Energy bounds for the spin-½ transverse-field Ising chain with Fibonacci bonds

An infinite chain has spins Sₙ of length ½ (ħ = 1). A bond of type A adds −0.5 SˣₙSˣₙ₊₁ to H, and one of type B adds −SˣₙSˣₙ₊₁. Each site adds −0.75 Sᶻₙ. The letters are those of the infinite word that A → AB, B → A generates. Bound the ground-state energy per site, e.

Bounds are rounded outwards (lower ones down, upper ones up). Gaps come from the printed bounds.

The word begins ABAABABAABAABABAABABAABA. The letter counts transform by [[1, 1], [1, 0]], with leading eigenvalue (1 + √5)/2, so A and B have frequencies (−1 + √5)/2 and (3 − √5)/2. Counting longer words in the substituted ones gives theirs likewise. Share each term equally among the windows of three spins that hold it. H is the sum of the windows' operators, so e is at least the mean of their lowest levels.

bonds | frequency | operator | lowest level
AA | −2 + √5 | −0.25 Sˣ₁Sˣ₂ − 0.25 Sˣ₂Sˣ₃ − 0.25 Sᶻ₁ − 0.25 Sᶻ₂ − 0.25 Sᶻ₃ | −0.3906
AB | (3 − √5)/2 | −0.25 Sˣ₁Sˣ₂ − 0.5 Sˣ₂Sˣ₃ − 0.25 Sᶻ₁ − 0.25 Sᶻ₂ − 0.25 Sᶻ₃ | −0.4130
BA | (3 − √5)/2 | −0.5 Sˣ₁Sˣ₂ − 0.25 Sˣ₂Sˣ₃ − 0.25 Sᶻ₁ − 0.25 Sᶻ₂ − 0.25 Sᶻ₃ | −0.4130

So e ≥ −0.4078.

On four spins equal shares give −0.4045. Shares may depend on the word, if they still add up along the chain. These optimized and rounded ones do better:

bonds | frequency | operator | lowest level
AAB | −2 + √5 | −0.12 Sˣ₁Sˣ₂ − 0.26 Sˣ₂Sˣ₃ − 0.24 Sˣ₃Sˣ₄ − 0.36 Sᶻ₂ − 0.32 Sᶻ₃ − 0.03 Sᶻ₄ | −0.3746
ABA | (3 − √5)/2 | −0.12 Sˣ₁Sˣ₂ − 0.52 Sˣ₂Sˣ₃ − 0.12 Sˣ₃Sˣ₄ − 0.02 Sᶻ₁ − 0.38 Sᶻ₂ − 0.38 Sᶻ₃ − 0.01 Sᶻ₄ | −0.4221
BAA | −2 + √5 | −0.24 Sˣ₁Sˣ₂ − 0.26 Sˣ₂Sˣ₃ − 0.12 Sˣ₃Sˣ₄ − 0.04 Sᶻ₁ − 0.34 Sᶻ₂ − 0.36 Sᶻ₃ − 0.01 Sᶻ₄ | −0.3933
BAB | (7 − 3√5)/2 | −0.24 Sˣ₁Sˣ₂ − 0.26 Sˣ₂Sˣ₃ − 0.24 Sˣ₃Sˣ₄ − 0.04 Sᶻ₁ − 0.32 Sᶻ₂ − 0.32 Sᶻ₃ − 0.03 Sᶻ₄ | −0.3828

So e ≥ −0.3984.

From above, cut the chain into blocks in symmetrized ground states, so that cut bonds average to zero. For example, open blocks have ground energies −0.760 for A, −0.791 for B, −1.562 for AAB, −1.562 for ABA and −1.593 for BAB. Optimized cuts give e ≤ −0.3904 for blocks of up to 2 spins, −0.3941 for 4, −0.3952 for 6, −0.3959 for 8, −0.3962 for 10, −0.3963 for 12 and −0.39649 for 14. With up to six, the main blocks are BAAB (59% of the spins), ABABA (27%) and BABA (14%). After 15 substitutions A and B become blocks of 1597 and 987 spins that tile the chain with the frequencies of A and B. On them, matrix-product states of bond dimension 16 have energies of at most −634.54 and −392.18, so the mean energy over the mean length gives e ≤ −0.39733.

In the optimized lower bounds below, each window may pass to the next any operator on their common spins, which can beat the shares printed above. A gap is the distance to −0.39733, as a fraction of |e| ≈ 0.39733.

spins | words | equal shares | gap | optimized | gap | time
3 | 3 | −0.4078 | 2.6% | −0.4009 | 0.90% | 0.1 s
4 | 4 | −0.4045 | 1.8% | −0.39822 | 0.22% | 0.2 s
5 | 5 | −0.4028 | 1.4% | −0.39764 | 0.078% | 0.3 s
6 | 6 | −0.4017 | 1.1% | −0.39745 | 0.030% | 1 s

Hence −0.39745 ≤ e ≤ −0.39733. The lower bound comes from the optimized windows of six spins in this table, by a separate certificate that is not printed.